Raising a lower bound a few pairs of Majorana operators at a time: the π electrons of the cation [CH2+]NSF

The cation CH₃FNS⁺ (SMILES [CH2+]NSF). Bond lengths in Å: C–N 1.29. We keep 6 electrons in 4 atom-centred combinations of RHF/6-31G orbitals, and freeze the other 34. They are 1 = p(C), 2 = p(N), 3 = p(S), 4 = p(F).

Let a_p and b_p remove an up and a down electron from orbital p, and E_pq = a_p†a_q + b_p†b_q. Then H = Σ h_pq E_pq + ½ Σ (pq|rs) (E_pq E_rs − δ_qr E_ps) is defined by these rounded integrals, with h_pq = h_qp and (pq|rs) = (qp|rs) = (rs|pq). Any others are set to zero. That can drop small repulsion integrals, apart from their mean field, which we add to h. With that and the rounding, this H is only a model of the active space. Energies are in millihartree.
h11 = −1703, h22 = −2294, h33 = −2228, h44 = −2771, h12 = −141, h13 = 3, h14 = −2, h23 = −88, h24 = 1, h34 = −77
(11|11) = 621, (11|22) = 347, (11|33) = 183, (11|44) = 182, (22|22) = 733, (22|33) = 279, (22|44) = 206, (33|33) = 507, (33|44) = 291, (44|44) = 918
(12|12) = 5, (23|23) = 2, (34|34) = 2
(11|12) = −7, (11|13) = 4, (22|12) = −15, (22|13) = 3, (22|23) = −4, (44|14) = −3, (44|24) = 2, (44|34) = −8

Number the spin orbitals so that c_p = a_p and c_(p+4) = b_p. Take the Majorana operators x_j = c_j† + c_j and w_j = c_j† − c_j, the second without its usual factor of i, to keep everything real. They all anticommute, and x_j† = x_j, w_j† = −w_j, x_j² = 1 and w_j² = −1. The occupation of spin orbital j is (1 − x_j w_j)/2. Then H is the average of this sum and its image under the exchange of up and down, j ↔ j + 4:
−6817.75 + 683 x1w1 + 152 x1w2 − 8 x1w3 + 3.5 x1w4 − 152 w1x2 + 8 w1x3 − 3.5 w1x4 + 1099 x2w2 + 90 x2w3 − 2 x2w4 − 90 w2x3 + 2 w2x4 + 1223.5 x3w3 + 81 x3w4 − 81 w3x4 + 1634 x4w4 + 171 x1w1x2w2 + 91.5 x1w1x3w3 + 91 x1w1x4w4 + 155.25 x1w1x5w5 − 3.5 x1w2x5w5 + 2 x1w3x5w5 + 3.5 w1x2x5w5 − 2 w1x3x5w5 + 173.5 x1w1x6w6 + 91.5 x1w1x7w7 + 91 x1w1x8w8 + 1.5 x1x2w2w3 + 1.25 x1w2x5w6 − 2.5 x1w2w5x6 − 7.5 x1w2x6w6 + 1.5 x1w3x6w6 − 1.5 x1w4x8w8 − 1.5 w1x2w2x3 + 1.25 w1x2w5x6 + 7.5 w1x2x6w6 − 1.5 w1x3x6w6 + 1.5 w1x4x8w8 + 138.5 x2w2x3w3 + 103 x2w2x4w4 + 183.25 x2w2x6w6 − 2 x2w3x6w6 + 2 w2x3x6w6 + 139.5 x2w2x7w7 + 103 x2w2x8w8 + 0.5 x2w3x6w7 − x2w3w6x7 + x2w4x8w8 + 0.5 w2x3w6x7 − w2x4x8w8 + 144.5 x3w3x4w4 + 126.75 x3w3x7w7 + 145.5 x3w3x8w8 + 0.5 x3w4x7w8 − x3w4w7x8 − 4 x3w4x8w8 + 0.5 w3x4w7x8 + 4 w3x4x8w8 + 229.5 x4w4x8w8

E₀ is the lowest energy of this finite-basis H for N↑ = 3 up and N↓ = 3 down electrons. ⟨H⟩ is linear in the moments, the expectation values of products of Majorana operators. As H is real, we can take the state to be real. Then products that are minus their own adjoint have moment zero, and so do those that change N↑ by an odd number. We also average the state over the exchange, so that images have the same moment. Minimizing ⟨H⟩ over all values of the moments that meet a chosen set of necessary conditions is a semidefinite program, and gives a lower bound (the moment or sum-of-squares hierarchy, or bootstrap).

The conditions that we impose are:
- Box bounds: every moment is within ±1.
- The square O†O has ⟨O†O⟩ ≥ 0 for every real combination O of the operators in a chosen basis, so that their moment matrix ⟨A†B⟩ is positive semidefinite. The basis can hold 1 and any product of two Majorana operators. The matrix has two blocks: mixed, for those that change N↑ by one, and same-spin, for the others. A moment enters the program when it first appears in H or in a condition, so a larger basis can bring new unknowns. So we test a candidate on the known part of its matrix, leaving out the operators whose products with it are new moments.
- Sum rules: ⟨(2N↑ − 6)P⟩ = ⟨(2N↓ − 6)P⟩ = 0 for every operator P that the basis can hold, where 2N↑ = 4 − x1w1 − x2w2 − x3w3 − x4w4 and 2N↓ = 4 − x5w5 − x6w6 − x7w7 − x8w8.

This H is small enough to diagonalize, so we do that first. To make a trial state, we take the main kets of the exact lowest state, and optimize and round their amplitudes. This trial state, which we don't normalize, gives an upper bound. Its kets give the occupations of the spin orbitals, whose creators stand in that order.
ψ = 50|01110111⟩ + 45|01111011⟩ + 45|10110111⟩ + 16|10111011⟩ + 14|01111101⟩ + 14|11010111⟩ + 6|10111101⟩ + 6|11011011⟩ + 2|01111110⟩ + 2|11100111⟩ + |11011101⟩
Its energy is U ≈ −9616.672. By the gap we mean U minus the lower bound, and by a gain or loss a rise or fall of the lower bound. We also use E₀ to judge our progress and decide when to stop.

We start with these operators in the basis:
Block same-spin: all but x1x2, x1x3, x1x4, w1w2, w1w3, w1w4, x2x3, x2x4, w2w3, w2w4, x3x4, w3w4, x5x6, x5x7, x5x8, w5w6, w5w7, w5w8, x6x7, x6x8, w6w7, w6w8, x7x8 and w7w8
The bound is then −9770.7.

At each step we look for single operators or small groups that would rule out the current minimizer, and shortlist them, mainly by cheap estimates that use ψ. We try each candidate by solving again, and keep the one that raises the bound most per operator. Those that we show or work through are picked afterwards: the winner, and a sample that favours large gains and violations. Choices are made before rounding, and ties or very near ties are broken arbitrarily. Gains, losses and computed bounds follow from the rounded gaps, so a very small gain or loss shows as zero. Moments, matrix entries, weights and other diagnostics are each rounded from unrounded values, so they can disagree in the last digits, or show as zero when small. Numbers are computed in floating point unless they are called proved. Proved bounds are rounded outwards, and the windows between them come from the printed numbers. By the minimizer we mean the optimal moments, taken near their analytic centre if they aren't unique.

The dual solution is a certificate: it writes ⟨H⟩ as the bound plus nonnegative terms, such as weighted squares. A term's slack is its value in ψ, so the slacks add up to the gap and show where the bound, or ψ, falls short. In a tight certificate, an operator's square can therefore have a large weight only if the operator nearly annihilates ψ. A certificate's split into squares isn't unique, so squares that we quote in different places can come from different splits. If a square averages to −v at the minimizer, forcing it up to zero should raise the bound by about kv²/2, where k is its stiffness. A new operator often gains more than that, since it allows other squares too. One extra solve gives the stiffness of every square: 1/k = gᵀ(∇²Φ)⁻¹g, where g is the gradient of that average with respect to the independent moments, and Φ = −μ Σ log det is the interior-point solver's barrier, summed over the blocks and scalar inequalities, at the central path's point with μ = gap/200.

Step 1. The gap is 154.0. We try 29 candidates, and show 11.
Terms with most slack, taking at most one from each block: the square of x2w2 + x6w6 − 0.9 x1w1 + 1.34 + … with weight 24 has 98.
(a) The minimizer has ⟨x1w1x5w5⟩ = −0.95 (−0.22 in ψ) and ⟨w1x2⟩ = 0.85. For O = x1w1 + 0.7 x1x2 + 0.7 x5w5,
⟨O†O⟩ = 1.98 − 1.4⟨w1x2⟩ + 1.4⟨x1w1x5w5⟩ = 1.98 − 1.19 − 1.33 = −0.54, against 0.49 in ψ.
Adding x1x2 would give the enlarged matrix the lowest eigenvalue −0.65, whose eigenvector's square has stiffness 1600, which suggests a gain of 338, except that a gain can't exceed the gap. It gains 93.2.
(b) The minimizer has ⟨x1w2⟩ = −0.85. For O = x1x5 + 0.7 x1w6 + 0.7 w1w5,
⟨O†O⟩ = 1.98 + 1.4⟨x1w2⟩ + 1.4⟨x1w1x5w5⟩ = 1.98 − 1.19 − 1.33 = −0.54, against 0.49 in ψ.
Adding x1x5, x1w6 and w1w5 would give eigenvalue −0.27 and stiffness 2200, so we expect 80. They gain 31.3.
Gains from other candidates: x1x4 → 6.8; w1w2 → 93.2; w1w3 → 26.3; x2x4 → 5.1; w2w3 → 16.2; x5x6 → 93.2; w5w6 → 93.2; w5w8 → 6.8; x6x8 → 5.1.
We keep x1x2. To see why x1x2 and x1w1 go together, note that x1x2|10110111⟩ = −x1w1|01110111⟩. These kets have amplitudes 45 and 50 in ψ, so they cancel in x1x2 + 0.9 x1w1. Its square averages to 0.30 in ψ, against 1.0 for x1x2 alone. The new certificate has x1x2 in the square of x1x2 + 0.71 x1w1 − 0.32 x2w2 − 0.47 + …, with weight 149, and its cross terms with x1x2 supply 96 of the coefficient 152 of ⟨x1w2⟩ in ⟨H⟩.

Step 2. The gap is 60.8. We try 27 candidates, and show 11.
Terms with most slack: the square of x5w5 + 0.94 x6w6 + 0.94 x1w1 + 0.94 x2w2 + … with weight 40 has 38.
(a) The minimizer has ⟨x1w3x7w7⟩ = −0.758 (−0.26 in ψ; coefficient 0 in ⟨H⟩) and ⟨x1w2⟩ = −0.725. For O = x5w7 + 0.7 x3w3 + 0.7 w6w7,
⟨O†O⟩ = 1.98 + 1.4⟨x1w3x7w7⟩ + 1.4⟨x1w2⟩ = 1.980 − 1.061 − 1.015 = −0.096, against 0.44 in ψ.
Adding w6w7 would bring in the new moment ⟨x1x2w6w7⟩, and give eigenvalue −0.48 and stiffness 40, so we expect 4.6. It gains 19.7.
(b) The minimizer has ⟨x1w1x7w7⟩ = 0.18 (−0.25 in ψ), ⟨w1x3⟩ = −0.51 and ⟨x3w3⟩ = −0.75. For O = x1w3 + 0.8 x1x3 + 0.7 x7w7 − 0.5 x1w1,
⟨O†O⟩ = 2.38 + 1.6⟨x3w3⟩ + 1.4⟨x1w3x7w7⟩ + 0.8⟨w1x3⟩ − 0.7⟨x1w1x7w7⟩ = 2.38 − 1.20 − 1.06 − 0.41 − 0.13 = −0.42, against 0.48 in ψ.
Adding x1x3 would give eigenvalue −0.61 and stiffness 56, so we expect 10. It gains 24.4.
Gains from other candidates: w1w2 → 9.9; w1w3 → 22.7; w1w4 → 8.6; w2w3 → 20.1; x5x7 → 22.9; w5w7 → 20.0; x6x7 → 17.5; x1w7, x3x7 and w3x7 → 1.1; x3x5, w3x7 and w3w7 → 1.1.
We keep x1x3. Note that x1x3|01110111⟩ = −x1w3|01110111⟩. So this ket of ψ is annihilated by x1x3 + x1w3. Its square averages to 0.13 in ψ, against 1.0 for x1x3 alone. The new certificate has x1x3 in the square of x1x3 + 0.76 x1w3 + 0.69 x1w2 + 0.61 x1x2 + …, with weight 60, and its cross terms with x1x3 supply −82 of the coefficient −90 of ⟨w2x3⟩ in ⟨H⟩.

Step 3. The gap is 36.4. We try 25 candidates, and show 8.
Terms with most slack: the square of x5w5 + 0.89 x1w1 + 0.84 x6w6 − 0.71 x1x3 + … with weight 68 has 18.
(a) The minimizer has ⟨x2w3x7w7⟩ = 0.50 (0.20 in ψ; coefficient 0 in ⟨H⟩), ⟨w2x3⟩ = 0.30, ⟨x3w3⟩ = −0.82 and ⟨x2w2x7w7⟩ = 0.43. For O = x2w3 + 0.9 x2x3 − 0.7 x7w7 + 0.5 x2w2,
⟨O†O⟩ = 2.55 + 1.8⟨x3w3⟩ − 1.4⟨x2w3x7w7⟩ − 0.9⟨w2x3⟩ − 0.7⟨x2w2x7w7⟩ = 2.550 − 1.476 − 0.700 − 0.270 − 0.301 = −0.197, against 0.18 in ψ.
Adding x2x3 would give eigenvalue −0.34 and stiffness 5.4, so we expect 0.3. It gains 11.9.
(b) The minimizer has ⟨w1x4w5x8⟩ = −0.83 (0.00 in ψ; coefficient 0 in ⟨H⟩) and ⟨x4w4⟩ = −0.94. For O = w5x8 + 0.7 w1x4 + 0.7 w5w8,
⟨O†O⟩ = 1.98 + 1.4⟨w1x4w5x8⟩ + 1.4⟨x4w4⟩ = 1.98 − 1.16 − 1.32 = −0.50, against 0.58 in ψ.
Adding w5w8 would bring in the new moments ⟨w1w4x5x6⟩ and ⟨w1w4x5x7⟩, and give eigenvalue −0.53 and stiffness 2.2, so we expect 0.3. It gains 4.1.
Gains from other candidates: w1w2 → 7.8; w1w4 → 4.8; x2x4 → 6.3; w5w6 → 7.7; x7x8 → 2.2; w1w5, x4x8 and x4w8 → 0.0.
We keep x2x3. Note that x2x3|01110111⟩ = −x2w3|01110111⟩. So this ket of ψ is annihilated by x2x3 + x2w3. Its square averages to 0.13 in ψ, against 1.0 for x2x3 alone. The new certificate has x2x3 in the square of x2w2 − 0.96 x1x2 + 0.69 x2x3 + 0.33 x2w3 + …, with weight 63, and its cross terms with x2x3 supply −88 of the coefficient −90 of ⟨w2x3⟩ in ⟨H⟩.

Step 4. The gap is 24.54. We try 23 candidates, and show 7.
Terms with most slack: the square of x5w5 + 0.97 x1w1 + 0.79 x6w6 + 0.77 x2w2 + … with weight 81 has 11.
The off-diagonal moments that lower the minimizer's energy most, relative to ψ, are ⟨x3w4⟩ = −0.10 (−0.01 in ψ; coefficient 81 in ⟨H⟩, counting every term with this moment), ⟨w3x4⟩ = 0.10 (0.01 in ψ; coefficient −81 in ⟨H⟩), ⟨x2w3⟩ = −0.24 (−0.20 in ψ; coefficient 90 in ⟨H⟩) and ⟨w2x3⟩ = 0.24 (0.20 in ψ; coefficient −90 in ⟨H⟩).
add | lowest eigenvector of the enlarged matrix | eigenvalue −v | eigenvector's square in ψ | k | kv²/2 | gain
x1x4 | 0.6 x1x4 + 0.5 x1w4 + 0.3 x5w8 + 0.3 w2x4 + … | −0.45 | 0.64 | 3.4 | 0.34 | 4.30
w1w2 | 0.6 w1w2 + 0.5 w1x2 + 0.3 w5x6 − 0.3 x1w1 + … | −0.12 | 0.12 | 50 | 0.36 | 3.06
w1w4 | 0.6 w1w4 + 0.5 w1x4 + 0.3 w5x8 − 0.3 x5w8 + … | −0.39 | 0.63 | 2.8 | 0.21 | 4.18
x2x4 | 0.6 x2x4 + 0.4 x2w4 + 0.3 w1x4 + 0.2 w5x8 + … | −0.27 | 0.45 | 6.0 | 0.22 | 5.13
x5x8 | 0.6 x5x8 + 0.5 x5w8 + 0.3 x1w4 + 0.3 w6x8 + … | −0.45 | 0.64 | 3.4 | 0.34 | 4.03
x6x8 | 0.6 x6x8 + 0.4 x6w8 + 0.3 w5x8 + 0.2 w1x4 + … | −0.26 | 0.46 | 5.9 | 0.20 | 4.67
x1x5, w4x8, w4w8 | 0.7 w4w8 + 0.6 w4x8 + 0.4 x1x5 | −0.12 | 0.17 | 4.9 | 0.04 | 0.00
We keep x2x4. Note that x2x4|01110111⟩ = −x2w4|01110111⟩. So this ket of ψ is annihilated by x2x4 + x2w4. Its square averages to 0.002 in ψ, against 1.0 for x2x4 alone. The new certificate has x2x4 in the square of x2x4 + 0.92 x2w4 + 0.64 x2w3 + 0.61 x2x3 + …, with weight 63, and its cross terms with x2x4 supply all of the coefficient −81 of ⟨w3x4⟩ in ⟨H⟩.

Step 5. The gap is 19.41. We try 21 candidates.
As a check, we then solve for each operator not yet in block same-spin, with these gains: x1x4 → 1.45; w1w2 → 2.49; w1w3 → 0.16; w1w4 → 0.39; w2w3 → 2.30; w2w4 → 2.36; x3x4 → 1.08; w3w4 → 0.57; x5x6 → 0.00; x5x7 → 0.00; x5x8 → 1.20; w5w6 → 2.17; w5w7 → 0.09; w5w8 → 0.29; x6x7 → 0.00; x6x8 → 0.00; w6w7 → 1.96; w6w8 → 2.22; x7x8 → 1.04; w7w8 → 0.55.
The best of these is also the best of our candidates. We keep w1w2. Note that w1w2|10110111⟩ = x1w1|01110111⟩. These kets have amplitudes 45 and 50 in ψ, so they cancel in w1w2 − 0.9 x1w1. Its square averages to 0.30 in ψ, against 1.0 for w1w2 alone. The new certificate has w1w2 in the square of x1w1 − 0.96 w1w2 + 0.61 x5w5 − 0.54 w1x2 + …, with weight 43, and its cross terms with w1w2 supply 82 of the coefficient 152 of ⟨x1w2⟩ in ⟨H⟩.

Step 6. The gap is 16.92. We try 19 candidates, and show 9.
Terms with most slack: the square of x1w1 + 0.72 x5w5 − 0.38 w1w2 − 0.64 + … with weight 70 has 7.7.
Off the diagonal, the energy is lowered most by ⟨x3w4⟩ = −0.06 (−0.01 in ψ; coefficient 81 in ⟨H⟩), ⟨w3x4⟩ = 0.06 (0.01 in ψ; coefficient −81 in ⟨H⟩) and ⟨x2w3⟩ = −0.232 (−0.201 in ψ; coefficient 90 in ⟨H⟩).
add | eigenvector | −v | in ψ | k | kv²/2 | gain
x1x4 | 0.6 x1x4 + 0.5 x1w4 + 0.3 w5x7 + 0.3 w2x4 + … | −0.24 | 0.15 | 3.7 | 0.11 | 1.73
w2w3 | 0.5 w2w3 + 0.5 w2x3 + 0.3 x3w3 + 0.3 x7w7 + … | −0.10 | 0.067 | 62 | 0.31 | 2.58
w2w4 | 0.6 w2w4 + 0.5 w2x4 + 0.3 w5x7 + 0.2 x1w4 + … | −0.24 | 0.13 | 5.7 | 0.16 | 2.57
x5x8 | 0.6 x5x8 + 0.5 x5w8 + 0.3 w1x3 + 0.3 w6x8 + … | −0.24 | 0.14 | 3.8 | 0.11 | 1.44
w5w7 | 0.6 w5x7 + 0.5 w5w7 + 0.2 x1w4 + 0.2 w1x3 + … | −0.086 | 0.16 | 10 | 0.04 | 0.20
w6w7 | 0.5 w6w7 + 0.4 w6x7 + 0.3 x7w7 + 0.3 x3w3 + … | −0.088 | 0.071 | 82 | 0.32 | 2.20
w6w8 | 0.6 w6w8 + 0.5 w6x8 + 0.3 w1x3 + 0.2 x5w8 + … | −0.24 | 0.13 | 5.6 | 0.16 | 2.44
x3x8, x4w7, w4w7 | 0.7 w4w7 + 0.6 x4w7 + 0.3 x3x8 | −0.094 | 0.11 | 3.5 | 0.02 | 0.00
w3w8, x4x7, w4x7 | 0.7 x4x7 + 0.6 w4x7 + 0.3 w3w8 | −0.094 | 0.11 | 3.5 | 0.02 | 0.00
We keep w2w3.

Step 7. The gap is 14.34. We try 14 candidates, and show 6.
add | eigenvector | −v | in ψ | k | kv²/2 | gain
x1x4 | 0.5 x1x4 + 0.4 x1w4 − 0.3 w7x8 + 0.3 x7w8 + … | −0.18 | 0.071 | 8.6 | 0.14 | 1.97
w1w3 | 0.6 w1x3 + 0.5 w1w3 + 0.3 w5x7 − 0.2 w5x8 + … | −0.066 | 0.079 | 32 | 0.07 | 0.42
w2w4 | 0.5 w2w4 + 0.5 w2x4 − 0.3 w7x8 + 0.3 x7w8 + … | −0.19 | 0.060 | 13 | 0.23 | 2.51
x5x8 | 0.5 x5x8 + 0.4 x5w8 − 0.3 w3x4 + 0.3 x3w4 + … | −0.18 | 0.071 | 8.4 | 0.14 | 1.68
w6w8 | 0.5 w6w8 + 0.5 w6x8 − 0.3 w3x4 + 0.3 x3w4 + … | −0.18 | 0.058 | 12 | 0.19 | 2.23
x7x8 | 0.6 x7x8 + 0.4 x7w8 + 0.3 w1x4 − 0.3 x4w4 + … | −0.091 | 0.072 | 6.6 | 0.03 | 0.65
We keep w2w4.

Step 8. The gap is 11.83. We try 10 candidates, and show 7.
Terms with most slack: the square of x1w1 + 0.77 x1x2 − 0.65 x2w2 − 1.15 + … with weight 44 has 6.3.
Off the diagonal, the energy is lowered most by ⟨x3w4⟩ = −0.05 (−0.01 in ψ; coefficient 81 in ⟨H⟩), ⟨w3x4⟩ = 0.05 (0.01 in ψ; coefficient −81 in ⟨H⟩) and ⟨x1w2w5x6⟩ = −0.35 (−0.78 in ψ; coefficient −2.5 in ⟨H⟩).
Gains from some candidates: x1x4 → 0.20; w1w3 → 0.25; x3x4 → 0.20; w3w4 → 0.18; w5w7 → 0.12; w5w8 → 0.01; w7w8 → 0.16.
A larger group can help where its members can't. So when progress is slow, we may also add many of a block's operators at once, and repeatedly drop those that the certificate needs least. Of the groups along the way that are small enough for one step (never over 14) and keep over 15% of the gain that the pruning starts with, we take the one that gains most per operator. Blocks that lack fewer than four operators are left out. A dash means that the operators added gain too little to be worth pruning, or that pruning left no such group. In block mixed the pruning starts from only 40 of the missing operators.
block | missing operators | gain from all | group left by pruning | its gain | per operator
same-spin | 17 | 2.09 | x3x4, w7w8 | 1.74 | 0.87
mixed | 64 | 11.36 | x1x6, x1x7, x1w7, w1x6, w1x7, w1w7, x2x6, x2w6, w2x6, w2w6 | 8.34 | 0.83
We keep x3x4 and w7w8.

Step 9. The gap is 10.09. We try 16 candidates, and show 6.
Gains from some candidates: x1x4 → 0.14; w1w3 → 0.19; w1w4 → 0.11; w3w4 → 0.04; x5x8 → 0.08; w5w7 → 0.11.
We again add many operators at once and prune them. In block mixed the pruning starts from only 40 of the missing operators.
block | missing operators | gain from all | group left by pruning | its gain | per operator
same-spin | 15 | 0.35 | – | – | –
mixed | 64 | 9.62 | x1x6, x1x7, x1w7, w1x6, w1x7, w1w7, x2x6, x2w6, w2x6, w2w6 | 7.51 | 0.75
We keep x1x6, x1x7, x1w7, w1x6, w1x7, w1w7, x2x6, x2w6, w2x6 and w2w6.

Step 10. The gap is 2.581. We try 30 candidates, and show 8.
Terms with most slack: the square of x5w5 + x1w1 + 0.93 x2w2 + 0.93 + … with weight 96 has 1.1; the square of x2x6 + w2x6 + 0.48 x2w6 + 0.48 w2w6 + … with weight 59 has 0.28.
Off the diagonal, the energy is lowered most by ⟨x2w3⟩ = −0.225 (−0.201 in ψ; coefficient 90 in ⟨H⟩), ⟨w2x3⟩ = 0.225 (0.201 in ψ; coefficient −90 in ⟨H⟩) and ⟨x3w4⟩ = −0.022 (−0.008 in ψ; coefficient 81 in ⟨H⟩).
add | eigenvector | −v | in ψ | k | kv²/2 | gain
x5x6 | 0.5 x5x6 + 0.5 w2w3 + 0.4 w2x3 − 0.3 x6w6 + … | −0.033 | 0.0027 | 1000 | 0.54 | 0.637
w5w7 | 0.6 w5x7 + 0.5 w5w7 + 0.2 w1x3 − 0.2 w2x4 + … | −0.031 | 0.021 | 35 | 0.017 | 0.112
w5w8 | 0.6 w5x8 + 0.6 w5w8 − 0.3 w1x3 + 0.2 x2w4 + … | −0.023 | 0.020 | 16 | 0.004 | 0.043
w6w7 | 0.5 w6w7 + 0.4 w6x7 − 0.3 x2w2 − 0.3 w1w2 + … | −0.041 | 0.0042 | 700 | 0.59 | 0.666
x1x5 | 0.6 w1w7 + 0.6 w1x7 − 0.4 x1w7 + 0.1 x1x5 + … | −0.0061 | 0.0015 | 16000 | 0.30 | 0.587
w1w5 | 0.5 x1w7 + 0.5 x1x7 + 0.4 w1x6 + 0.3 w1w5 + … | −0.013 | 0.0037 | 4400 | 0.37 | 0.681
w1w6 | 0.5 x1w7 + 0.5 x1x7 − 0.4 x2w6 − 0.3 w1w6 + … | −0.015 | 0.0041 | 3300 | 0.37 | 0.663
w2w5 | 0.6 w2x6 + 0.4 w2w6 − 0.4 x1w7 + 0.2 w2w5 + … | −0.0079 | 0.0027 | 7800 | 0.24 | 0.642
We keep w1w5.

Step 11. The gap is 1.900. We try 34 candidates, and show 6.
Terms with most slack: the square of x5w5 + 0.96 x1w1 + 0.86 x6w6 + 1.21 + … with weight 139 has 0.75; the square of x2x6 + 0.99 w2x6 + 0.49 w1x6 + 0.48 w2w6 + … with weight 54 has 0.24.
Off the diagonal, the energy is lowered most by ⟨x2w3⟩ = −0.217 (−0.201 in ψ; coefficient 90 in ⟨H⟩), ⟨w2x3⟩ = 0.217 (0.201 in ψ; coefficient −90 in ⟨H⟩), ⟨x3w4⟩ = −0.020 (−0.008 in ψ; coefficient 81 in ⟨H⟩) and ⟨w3x4⟩ = 0.020 (0.008 in ψ; coefficient −81 in ⟨H⟩).
add | eigenvector | −v | in ψ | k | kv²/2 | gain
w1w3 | 0.5 w1w3 + 0.5 w1x3 + 0.2 x5w5 − 0.2 x7w7 + … | −0.012 | 0.0050 | 750 | 0.054 | 0.339
w5w6 | 0.5 w5w6 + 0.3 w1w2 − 0.3 w2w3 + 0.3 x2w2 + … | −0.024 | 0.0017 | 440 | 0.13 | 0.337
w5w7 | 0.6 w5w7 + 0.6 w5x7 + 0.2 x1w1 − 0.2 x3w3 + … | −0.011 | 0.0050 | 660 | 0.040 | 0.222
w6w7 | 0.5 w6w7 − 0.4 w1w2 + 0.4 w6x7 − 0.3 x2w2 + … | −0.019 | 0.0027 | 1000 | 0.18 | 0.209
x2w7, w2w7 | 0.4 w2x6 + 0.4 x2x6 + 0.4 w1w7 + 0.3 x1x6 + … | −0.0090 | 0.0025 | 9300 | 0.38 | 0.681
x3x6, w3x6 | 0.5 x2x6 + 0.5 w2x6 + 0.4 x3x6 + 0.4 w3x6 + … | −0.0054 | 0.0010 | 33000 | 0.48 | 0.614
We keep x2w7 and w2w7. The new certificate has x2w7 in the square of w2x6 + 0.97 x2x6 + 0.58 x1x6 + 0.2 x2w7 + …, with weight 50, and its cross terms with x2w7 supply 20 of the coefficient 90 of ⟨x2w3⟩ in ⟨H⟩.

Step 12. The gap is 1.219. We try 30 candidates, and show 8.
Terms with most slack: the square of x1w1 + 0.96 x5w5 + 0.84 x6w6 + 1.26 + … with weight 152 has 0.66.
Off the diagonal, the energy is lowered most by ⟨x3w4⟩ = −0.017 (−0.008 in ψ; coefficient 81 in ⟨H⟩), ⟨w3x4⟩ = 0.017 (0.008 in ψ; coefficient −81 in ⟨H⟩), ⟨x2w3⟩ = −0.208 (−0.201 in ψ; coefficient 90 in ⟨H⟩) and ⟨w2x3⟩ = 0.208 (0.201 in ψ; coefficient −90 in ⟨H⟩).
add | eigenvector | −v | in ψ | k | kv²/2 | gain
w1w3 | 0.6 w1x3 + 0.6 w1w3 − 0.2 w6x8 + 0.2 x6w8 + … | −0.016 | 0.014 | 52 | 0.007 | 0.185
w1w4 | 0.6 w1x4 + 0.5 w1w4 − 0.3 w6x8 + 0.3 x5w8 + … | −0.039 | 0.025 | 6.2 | 0.005 | 0.073
w5w6 | 0.5 w5w6 + 0.4 w1w2 + 0.3 x2w2 − 0.3 x5w5 + … | −0.012 | 0.0008 | 920 | 0.066 | 0.134
w5w8 | 0.6 w5x8 + 0.5 w5w8 − 0.3 w2x4 + 0.3 x1w4 + … | −0.038 | 0.024 | 6.2 | 0.004 | 0.054
w6w7 | 0.5 w6w7 + 0.4 w6x7 + 0.4 x1x2 + 0.3 x1w1 + … | −0.0070 | 0.00060 | 2500 | 0.061 | 0.111
x1x5, x1w5, w1x5 | 0.5 x1w5 − 0.4 w1w5 + 0.4 w1x5 + 0.4 x1x6 + … | −0.018 | 0.0009 | 1700 | 0.28 | 0.329
x1x5, x2x5, x2w5 | 0.6 w1w5 − 0.4 x2w6 + 0.4 w1x6 + 0.3 x2w5 + … | −0.016 | 0.0037 | 1400 | 0.18 | 0.369
w2w5 | 0.5 w1w7 + 0.5 w2x6 + 0.5 w1x7 + 0.3 w2w5 + … | −0.0037 | 0.0012 | 700 | 0.005 | 0.134
We keep w1w3.

Step 13. The gap is 1.034. We try 29 candidates, and show 9.
add | eigenvector | −v | in ψ | k | kv²/2 | gain
x1x4 | 0.6 x1w4 + 0.6 x1x4 − 0.3 x8w8 − 0.2 x6w8 + … | −0.013 | 0.014 | 23 | 0.002 | 0.073
w1w4 | 0.6 w1x4 + 0.6 w1w4 + 0.3 x8w8 − 0.2 w6x8 + … | −0.013 | 0.014 | 22 | 0.002 | 0.070
w5w6 | 0.5 w5w6 + 0.3 w1w2 − 0.3 w2w3 − 0.3 x5w5 + … | −0.010 | 0.0010 | 710 | 0.036 | 0.160
w5w7 | 0.5 w1w2 + 0.5 w5w7 + 0.5 w5x7 + 0.3 w1x2 + … | −0.0048 | 0.0012 | 220 | 0.003 | 0.004
w6w7 | 0.5 w6w7 + 0.4 w6x7 + 0.3 x1x2 + 0.3 x1w1 + … | −0.0075 | 0.00067 | 2800 | 0.079 | 0.123
w1x5 | 0.6 x1w7 + 0.6 x1x7 − 0.3 w1x7 + 0.07 w1x5 + … | −0.00038 | 0.00024 | 160000 | 0.012 | 0.049
w1x5, w1w6 | 0.5 w1w6 − 0.4 x1w7 − 0.3 x1x6 − 0.3 x1x7 + … | −0.0066 | 0.00068 | 6000 | 0.13 | 0.231
w1w6 | 0.6 x1w7 + 0.5 x1x7 − 0.4 w2w6 − 0.3 w1w6 + … | −0.0037 | 0.00048 | 4900 | 0.034 | 0.098
w2w5 | 0.6 w1w7 + 0.5 w1x7 + 0.5 w2x6 + 0.3 w2w5 + … | −0.0040 | 0.0012 | 690 | 0.006 | 0.135
We keep w5w6.

Step 14. The gap is 0.874. We try 31 candidates, and show 7.
Terms with most slack: the square of x1w1 + 0.89 x5w5 + 0.81 x2w2 + 1.4 + … with weight 170 has 0.45.
Off the diagonal, the energy is lowered most by ⟨x3w4⟩ = −0.016 (−0.008 in ψ; coefficient 81 in ⟨H⟩), ⟨w3x4⟩ = 0.016 (0.008 in ψ; coefficient −81 in ⟨H⟩), ⟨x2w3⟩ = −0.208 (−0.201 in ψ; coefficient 90 in ⟨H⟩) and ⟨w2x3⟩ = 0.208 (0.201 in ψ; coefficient −90 in ⟨H⟩).
add | eigenvector | −v | in ψ | k | kv²/2 | gain
x1x4 | 0.6 x1x4 + 0.6 x1w4 − 0.2 x2x4 − 0.2 x8w8 + … | −0.010 | 0.010 | 30 | 0.002 | 0.077
w1w4 | 0.6 w1w4 + 0.6 w1x4 − 0.2 w2w4 + 0.2 x8w8 + … | −0.010 | 0.0094 | 30 | 0.002 | 0.075
x5x6 | 0.5 x5x6 + 0.5 w2w3 + 0.5 w2x3 + 0.3 x5w6 + … | −0.0024 | 0.00028 | 9500 | 0.027 | 0.104
x6x7 | 0.5 x6x7 + 0.5 x1x2 + 0.4 x6w7 + 0.3 w1x2 + … | −0.00043 | 0.00028 | 49000 | 0.005 | 0.011
x1w5 | 0.6 x1x7 + 0.6 x1w7 − 0.3 w2x6 − 0.1 x1w5 + … | −0.00073 | 0.00023 | 180000 | 0.048 | 0.081
w1w6 | 0.5 x1w7 + 0.4 x1x7 − 0.4 w2w6 − 0.4 w1w6 + … | −0.0030 | 0.00030 | 12000 | 0.054 | 0.101
x2w5 | 0.6 x2x6 + 0.4 w2x6 + 0.3 w2w6 + 0.2 x2w5 + … | −0.0010 | 0.0016 | 30000 | 0.015 | 0.064
We keep x5x6.

Step 15. The gap is 0.770. We try 29 candidates, and show 7.
add | eigenvector | −v | in ψ | k | kv²/2 | gain
x1x4 | 0.6 x1x4 + 0.5 x1w4 − 0.3 x8w8 + 0.3 x7w7 + … | −0.0083 | 0.0064 | 61 | 0.002 | 0.071
w1w4 | 0.5 w1w4 + 0.5 w1x4 + 0.3 x8w8 − 0.3 x7w7 + … | −0.0081 | 0.0061 | 63 | 0.002 | 0.069
w3w4 | 0.5 w3w4 + 0.3 x2w4 − 0.3 w2x4 + 0.3 x3w4 + … | −0.00063 | 0.0047 | 23000 | 0.005 | 0.011
w5w8 | 0.6 w5w8 + 0.6 w5x8 + 0.3 x4w4 − 0.3 x3w3 + … | −0.0068 | 0.0036 | 57 | 0.001 | 0.058
x1w6 | 0.5 x1x7 + 0.5 x1w7 − 0.4 w1w7 + 0.3 x1w6 + … | −0.0011 | 0.00035 | 42000 | 0.025 | 0.025
x2w5 | 0.5 x1w7 + 0.4 x1x7 + 0.4 x2x6 + 0.2 x2w5 + … | −0.0012 | 0.00055 | 19000 | 0.014 | 0.092
x2x7 | 0.5 w1x7 + 0.5 w1w7 + 0.5 x2w7 + 0.4 x2x7 + … | −0.0010 | 0.00006 | 17000 | 0.009 | 0.025
We keep x2w5.

With 26 operators added, the bound is −9617.350 and the gap is 0.678. We stop here, because little is left to gain in this way.

Gains from completing one block: same-spin → 0.081; mixed → 0.205.
Putting every allowed operator into the basis would leave a gap of 0.473.

The sum-of-squares certificate for the conditions that we chose, rounded to rational numbers and verified in exact arithmetic, proves E₀ ≥ −9617.352. These are some of its main squares:
weight | operator | slack
175 | x2w2 + 0.81 x1w1 + 0.56 x5w5 + 1 + … | 0.23
86 | x2x6 − 0.8 w1x7 + 0.79 w2x6 + 0.77 x1w7 + … | 0.07

With the trial state, we have proved −9617.352 ≤ E₀ ≤ −9616.672, a window of 0.680. Our earlier diagonalization gave E₀ ≈ −9617.145, so the lower bound is off by 0.207 and the upper by 0.473.